Bound states of a waveguide junction with four leads

· · · · · · ← A · ·
· · · · · · · B · ↑
· · · C · · · D E F
· · G H I · J K L ·
· · M N O P Q · ↓ ·
R S T · · · U · · ·
↓ · · · · · · · · ·

The lettered columns are 3, 3, 1, 3, 2, 1, 3, 2, 1 and 3 wide, and the rows, from the top, 2, 1, 1, 1, 3 and 1 high. Each arrow continues its row or column to infinity. With hard walls, bound the eigenvalues λₙ of −∇² below the continuum.

Bounds are rounded outwards (lower ones down, upper ones up). Gaps and binding energies come from the printed numbers.

The leads are 1, 2 and 3 wide, so the continuum's edge is π²/9 = 1.096623. Hersch's method gives each shared border its own number p, and adds p∫ψ² over that border to the energy on one side and −p∫ψ² on the other, which changes nothing in total. Each piece then separates into intervals with these Robin coefficients at their ends (∞ at walls), and λ₁ is at least the lowest piece's level. The table gives each interval's two coefficients and its ground state, with rounded constants and coordinates measured within the piece, and adds up the exact levels, each rounded down.

piece | x ends: ground state | y ends: ground state | level ≥
A | (1.34, ∞): sin(1.20(2−x)) | (−0.93, ∞): sinh(0.876(2−y)) | 1.451 − 0.767 = 0.684
B | (∞, ∞): sin(πx/2) | (−1.3, 0.93): cosh(1.33(1−y) + 0.86) | 2.467 − 1.776 = 0.691
C | (∞, ∞): sin(πx/3) | (−1.13, ∞): sinh(0.633(1−y)) | 1.096 − 0.401 = 0.695
D | (∞, 2.05): sin(1.29x) | (−1.03, 1.3): sinh(0.993(1−y) + 1.0) | 1.664 − 0.986 = 0.678
E | (−2.05, 1.71): cosh(2.06(1−x) + 1.2) | (1.67, ∞): sin(2.22(1−y)) | −4.228 + 4.912 = 0.684
F | (−1.71, ∞): sinh(1.71(3−x)) | (∞, 0.65): sin(1.90y) | −2.924 + 3.611 = 0.687
G | (∞, −1.36): sinh(1.08x) | (−0.29, ∞): sin(1.36(1−y)) | −1.161 + 1.851 = 0.690
H | (1.36, 0.46): sin(0.602x + 0.42) | (−0.34, 1.13): sin(0.565(1−y) + 0.46) | 0.362 + 0.319 = 0.681
I | (−0.46, ∞): sin(0.243(2−x)) | (−0.78, ∞): sin(0.795(1−y)) | 0.059 + 0.631 = 0.690
J | (∞, 1.86): sin(0.897x) | (−1.04, ∞): sinh(0.348(1−y)) | 0.805 − 0.121 = 0.684
K | (−1.86, −0.48): cosh(1.86(2−x) − 0.26) | (∞, 1.03): sin(2.04y) | −3.474 + 4.156 = 0.682
L | (0.48, ∞): sin(1.83(1−x)) | (3.03, −1.67): sinh(1.63y + 0.60) | 3.340 − 2.664 = 0.676
M | (∞, −0.89): sin(0.568x) | (2.36, 0.29): sin(0.593y + 0.25) | 0.322 + 0.351 = 0.673
N | (0.89, 0.15): sin(0.466x + 0.48) | (∞, 0.34): sin(0.678y) | 0.217 + 0.460 = 0.677
O | (−0.15, 0.42): sin(0.247(2−x) + 0.53) | (∞, 0.78): sin(0.784y) | 0.060 + 0.615 = 0.675
P | (−0.42, 0.08): cosh(0.648(1−x) + 0.12) | (∞, ∞): sin(πy/3) | −0.420 + 1.096 = 0.676
Q | (−0.08, ∞): sin(0.467(3−x)) | (1.13, 1.04): sin(0.676y + 0.54) | 0.218 + 0.456 = 0.674
R | (∞, −1.71): sinh(1.71x) | (0.65, ∞): sin(1.90(1−y)) | −2.924 + 3.611 = 0.687
S | (1.71, −3.03): cosh(3.03x + 0.64) | (∞, ∞): sin(πy) | −9.181 + 9.869 = 0.688
T | (3.03, ∞): sin(2.46(1−x)) | (∞, −2.36): sinh(2.31y) | 6.050 − 5.357 = 0.693
U | (∞, ∞): sin(πx/3) | (∞, −1.13): sinh(0.633y) | 1.096 − 0.401 = 0.695

The leads at F and R, with p = −0.65, have π²/9 − 0.65² ≥ 0.674, the lead at A, with p = −1.34, has π²/4 − 1.34² ≥ 0.671 and the lead at L, with p = −3.03, has π² − 3.03² ≥ 0.688. So λ₁ ≥ 0.671.

Cutting off a lead 1.5 widths down with a Robin wall of coefficient κ leaves a tail that costs at least its threshold minus κ². So λₙ is at least the smaller of that and the cut region's n-th level, which finite elements bound by Lehmann–Goerisch. The same functions, with tails that decay at the rate κ, give upper bounds. Binding is the edge minus the upper bound.

n | widest lead's κ | lower | upper | binding/edge | gap/binding
1 | 0.6153 | 0.717815 | 0.717824 | 34.5% | 0.0024%
2 | 0.2951 | 1.00944 | 1.00947 | 7.95% | 0.034%

Neumann cuts at the arrows' tails (Robin ones in narrower leads) leave level 3 at or above 1.439, so exactly two levels lie below the edge. The maps give the trial probabilities in percent (uncertified), with the sign of ψ, or ± where both signs matter.

n = 1, with under 1% in the leads:
 ·  ·  ·  ·  ·  ·  · <1  ·  ·
 ·  ·  ·  ·  ·  ·  · <1  ·  ·
 ·  ·  ·  1  ·  ·  · <1 <1 <1
 ·  · <1 13  2  · <1 <1 <1  ·
 ·  ·  2 53 23  3  3  ·  ·  ·
<1 <1 <1  ·  ·  · <1  ·  ·  ·

n = 2, with under 1% in the leads:
  ·   ·   ·   ·   ·   ·   ·  <1   ·   ·
  ·   ·   ·   ·   ·   ·   ·  <1   ·   ·
  ·   ·   ·  −1   ·   ·   ·  <1  <1  <1
  ·   ·  <1  −3  <1   ·  +2  <1  <1   ·
  ·   ·  −1  −9  +6 +14 +62   ·   ·   ·
 <1  <1  <1   ·   ·   ·  +2   ·   ·   ·